First hole band in a continuum model of alternately twisted trilayer MoTe₂ at 4.5°

Take a moiré period of 4.5 nm and a mass of 0.6 mₑ, rounded so that a wave p = (h, j), in reciprocal vectors 60° apart, costs 165|p|² = 165(h² + hj + j²) meV. Summing over g = (1, 0), (−1, 1), (0, −1), and with illustrative couplings, one valley's holes see −30 Σ cos(g·r + 75°) in layer 1, −60 Σ cos(g·r − 75°) in layer 2 and −30 Σ cos(g·r + 75°) in layer 3. Tunnelling out of layer 2 multiplies by −24 Σ exp(iq·r), over q = (−1/3, −1/3), (2/3, −1/3), (−1/3, 2/3). Bloch vector k has p = k + G + K in layers 1 and 3 and k + G − K in layer 2, with K = (1/3, 1/3). G is any reciprocal vector. With bands E₁(k) ≤ E₂(k) ≤ …, bound the first one's width W and the gap Δ = min E₂ − max E₁, and test whether the band is topological.

Bounds not marked as approximate are rounded outwards (lower ones down, upper ones up), scaled squared distances up and margins down. Percentages and bounds on W and Δ come from the printed numbers.

The potential is at least −127.3 and the tunnelling at most 101.9 in norm, so H ≥ 165|p|² − 229.2. Using that on the waves beyond a cutoff, in the Schur complement, gives a lower matrix to set against Ritz's. At Γ and ±K, combine each wave with its turns by 120°, which takes (1, 0) to (−1, 1), and by 240°, weighted by 1, ωᵐ and ω²ᵐ, with ω = exp(2πi/3). H conserves this rotation index m, and the waves with |p|² ≤ 1/3 give these small matrices:

k | m | layer: diagonal entry | size of coupling | lowest level ≤ | with more waves
Γ | 0 | 1: 55 − 30 cos 75° ≈ 47.24; 2: 55 − 60 cos 75° ≈ 39.47; 3: 55 − 30 cos 75° ≈ 47.24 | 48, 48 | −24.6 | [−35.4, −35.3]
Γ | 1 | 1: 55 − 30 cos 195° ≈ 83.98; 2: 55 − 60 cos 195° ≈ 112.96; 3: 55 − 30 cos 195° ≈ 83.98 | 24, 24 | 61.6 | [29.1, 29.2]
Γ | 2 | 1: 55 − 30 cos 315° ≈ 33.79; 2: 55 − 60 cos 315° ≈ 12.57; 3: 55 − 30 cos 315° ≈ 33.79 | 24, 24 | −12.3 | [−18.4, −18.3]
K | 0 | 1: 55 − 30 cos 75° ≈ 47.24; 2: 0; 3: 55 − 30 cos 75° ≈ 47.24 | 24√3, 24√3 | −39.7 | [−59.6, −59.5]
K | 1 | 1: 55 − 30 cos 315° ≈ 33.79; 3: 55 − 30 cos 315° ≈ 33.79 | 0 | 33.8 | [17.0, 17.1]
K | 2 | 1: 55 − 30 cos 195° ≈ 83.98; 3: 55 − 30 cos 195° ≈ 83.98 | 0 | 84.0 | [45.0, 45.1]
−K | 0 | 1: 0; 2: 55 − 60 cos 75° ≈ 39.47; 3: 0 | 24√3, 24√3 | −42.2 | [−53.4, −53.3]
−K | 1 | 2: 55 − 60 cos 315° ≈ 12.57 | – | 12.6 | [−10.6, −10.5]
−K | 2 | 2: 55 − 60 cos 195° ≈ 112.96 | – | 113.0 | [53.3, 53.4]

In the whole zone |k| ≤ 1/√3, and one lower matrix serves for all levels below 19 if the omitted waves lie higher:

waves | omitted waves at least | upper − lower for E₁ and E₂ at the corners
36 | 165(√(13/3) − 1/√3)² − 229.2 ≈ 144 | up to about 5.4
63 | 165(√(19/3) − 1/√3)² − 229.2 ≈ 391 | up to about 0.097
108 | 165(√(31/3) − 1/√3)² − 229.2 ≈ 918 | up to about 0.00045

The rotations and a mirror with complex conjugation leave 1/6 of the zone, a triangle with corners Γ = (0, 0), K′ = (2/3, −1/3) and K = (1/3, 1/3) (K′ is equivalent to −K). Cut it into cells, and let μ ≤ E₁ be the lower matrix's least eigenvalue. For any point c, μ − 165|k − c|² is concave in k, so its least value at the corners bounds the whole cell. With rounded entries, four triangles give E₁ ≥ −65.3:

corners | μ there | c | 165 × squared distance to c | least difference
Γ, (1/3, −1/6), (1/6, 1/6) | −35.4, −48.5, −51.7 | (0.23, 0.04) | 10.6, 5.3, 2.0 | −53.8
(1/6, 1/6), (1/3, −1/6), K | −51.7, −48.5, −59.6 | (0.33, 0.15) | 4.0, 16.4, 5.7 | −65.3
(1/3, −1/6), (1/2, 0), K | −48.5, −55.0, −59.6 | (0.33, 0.15) | 16.4, 4.3, 5.7 | −65.3
(1/3, −1/6), K′, (1/2, 0) | −48.5, −53.4, −55.0 | (0.56, −0.15) | 9.2, 4.2, 2.9 | −57.9

From above, freeze each cell's lowest state at its centre. Its energy is convex in k, so the corners prove E₁ ≤ −29.8:

corners | frozen state's energy there
Γ, (1/6, −1/12), (1/6, 1/6) | −29.8, −37.5, −46.4
(1/6, −1/12), (1/3, −1/6), (1/6, 1/6) | −38.9, −44.4, −44.0
(1/6, 1/6), (1/3, −1/6), K | −50.6, −34.4, −53.9
(1/3, −1/6), K′, K | −42.9, −40.9, −39.5

E₂ is bounded from below like E₁, after adding to the lower matrix a large multiple of the projector on the centre's lowest state, which has rank one. Conversely, E₁ ≤ −59.579 at K, E₁ ≥ −35.320 at Γ and E₂ ≤ −18.319 at Γ, so Δ ≤ 17.001 and W ≥ 24.259. The slack is the distance to that, as a share of it. Now bisect the worst cell repeatedly, each half keeping its parent's bound if that is better. Here the corner values and distances aren't rounded.

triangles, at most | min E₁ ≥ | max E₁ ≤ | min E₂ ≥ | W ≤ | slack | time
4 | −65.1 | −29.8 | −22.1 | 35.3 | 46% | 0.4 s
16 | −59.617 | −35.308 | −18.327 | 24.309 | 0.21% | 1.6 s

So 24.259 ≤ W ≤ 24.309 and 16.981 ≤ Δ ≤ 17.001 meV. The band is isolated, with Δ/W ≥ 0.69, and has m = 0, 0 and 0 at Γ, K and −K. Up to sign, their sum is the Chern number modulo 3, so that is a multiple of 3, perhaps zero.

As the phase varies from its 75°, these are the lowest state's m and the least margin by which it lies below the next:

phase | Γ | K | −K
10° | 0, by 103 | 0, by 114 | 0, by 84
40° | 0, by 75 | 0, by 107 | 0, by 71
70° | 0, by 26 | 0, by 80 | 0, by 49
100° | 2, by 23 | 0, by 66 | 0, by 11
130° | 2, by 49 | 0, by 62 | 0, by 0.93
160° | 2, by 28 | 0, by 60 | 0, by 15

So bands 1 and 2 touch at Γ between 70 and 100°.